Bazley's bounds for two particles in a three-dimensional trap, with softened dipolar repulsion

Two particles in ℝ³ have H = ½(p₁² + p₂² + r₁² + r₂²) + V in oscillator units, with V = 80/(8 + r³) at distance r. E is the second level with relative angular momentum 3 (as for polarized fermions) and an unexcited centre of mass.

Bounds are rounded outwards (lower ones down, upper ones up). Gaps come from the printed numbers.

Write the state as f(r) times the free r³ exp(−r²/4). On f, H = 6 + K + V, and means ⟨…⟩ have the weight r⁸ exp(−r²/2). Here Krᵏ = k rᵏ − k(k + 7) rᵏ⁻², so Kr² = −18 + 2r² and Kr⁴ = −44r² + 4r⁴. ⟨Krᵏ⟩ = 0 and ⟨r⟩ = μ = (128/35)√(2/π) ≈ 2.917978 give ⟨r²⟩ = 9, ⟨r³⟩ = 10μ, ⟨r⁴⟩ = 99, ⟨r⁵⟩ = 120μ, ⟨r⁶⟩ = 1287, ⟨r⁷⟩ = 1680μ, ⟨r⁸⟩ = 19305, ⟨r⁹⟩ = 26880μ and ⟨r¹¹⟩ = 483840μ.

K has eigenfunctions f₀ = 1, f₁ = 1 − (1/9)r² and f₂ = 1 − (2/9)r² + (1/99)r⁴, at 0, 2 and 4, and ⟨f₁²⟩ = ⟨1 − (2/9)r² + (1/81)r⁴⟩ = 1 − 2 + 11/9 = 2/9 and ⟨f₂²⟩ = ⟨1 − (4/9)r² + (62/891)r⁴ − (4/891)r⁶ + (1/9801)r⁸⟩ = 1 − 4 + 62/9 − 52/9 + 65/33 = 8/99. If P projects on the first n, Schwarz's inequality gives Bazley's V ≥ P(PV⁻¹P)⁻¹P. K plus this smaller operator is an n × n matrix with all other levels untouched, so its levels are lower bounds. V⁻¹ = (8 + r³)/80 needs
⟨f₀|8 + r³|f₀⟩ = ⟨8 + r³⟩ = 8 + 10μ
⟨f₀|8 + r³|f₁⟩ = ⟨8 − (8/9)r² + r³ − (1/9)r⁵⟩ = 8 − 8 + 10μ − (40/3)μ = −(10/3)μ
⟨f₁|8 + r³|f₁⟩ = ⟨8 − (16/9)r² + r³ + (8/81)r⁴ − (2/9)r⁵ + (1/81)r⁷⟩ = 16/9 + (110/27)μ
⟨f₀|8 + r³|f₂⟩ = ⟨8 − (16/9)r² + r³ + (8/99)r⁴ − (2/9)r⁵ + (1/99)r⁷⟩ = (10/33)μ
⟨f₁|8 + r³|f₂⟩ = ⟨8 − (8/3)r² + r³ + (248/891)r⁴ − (1/3)r⁵ − (8/891)r⁶ + (31/891)r⁷ − (1/891)r⁹⟩ = −(170/99)μ
⟨f₂|8 + r³|f₂⟩ = ⟨8 − (32/9)r² + r³ + (496/891)r⁴ − (4/9)r⁵ − (32/891)r⁶ + (62/891)r⁷ + (8/9801)r⁸ − (4/891)r⁹ + (1/9801)r¹¹⟩ = 64/99 + (7390/3267)μ.
Normalized, V⁻¹ ≈ [[0.4647, −0.2579, 0.03888], [−0.2579, 0.7687, −0.4674], [0.03888, −0.4674, 1.121]], which is inverted before rounding.
For n = 2, inverting and adding K gives [[2.644, 0.887], [0.887, 3.599]], with second eigenvalue 3.1215 + √(0.4775² + 0.887²) ≈ 4.129. Merging all its eigenvalues, 2.114 and 4.129, with the untouched 4, 6, … leaves E − 6 ≥ 4.000.
For n = 3, inverting and adding K gives [[2.7656, 1.1649, 0.3898], [1.1649, 4.2334, 0.8908], [0.3898, 0.8908, 5.2499]], with second eigenvalue 4.079 < 6, so E − 6 ≥ 4.078.

Rayleigh–Ritz in the same functions gives upper bounds. Here are the bounds on E − 6, with gaps relative to V's shift of this level, about 2.09.
n | lower | upper | gap
2 | 4.000 | 5.221 | 58%
3 | 4.078 | 4.108 | 1.4%
4 | 4.0887 | 4.0960 | 0.35%
8 | 4.093541 | 4.093586 | 0.0022%
16 | 4.093580322 | 4.093580346 | 1.1×10⁻⁶%
32 | 4.09358034271 | 4.09358034273 | 9.6×10⁻¹⁰%
Altogether 10.09358034271 ≤ E ≤ 10.09358034273.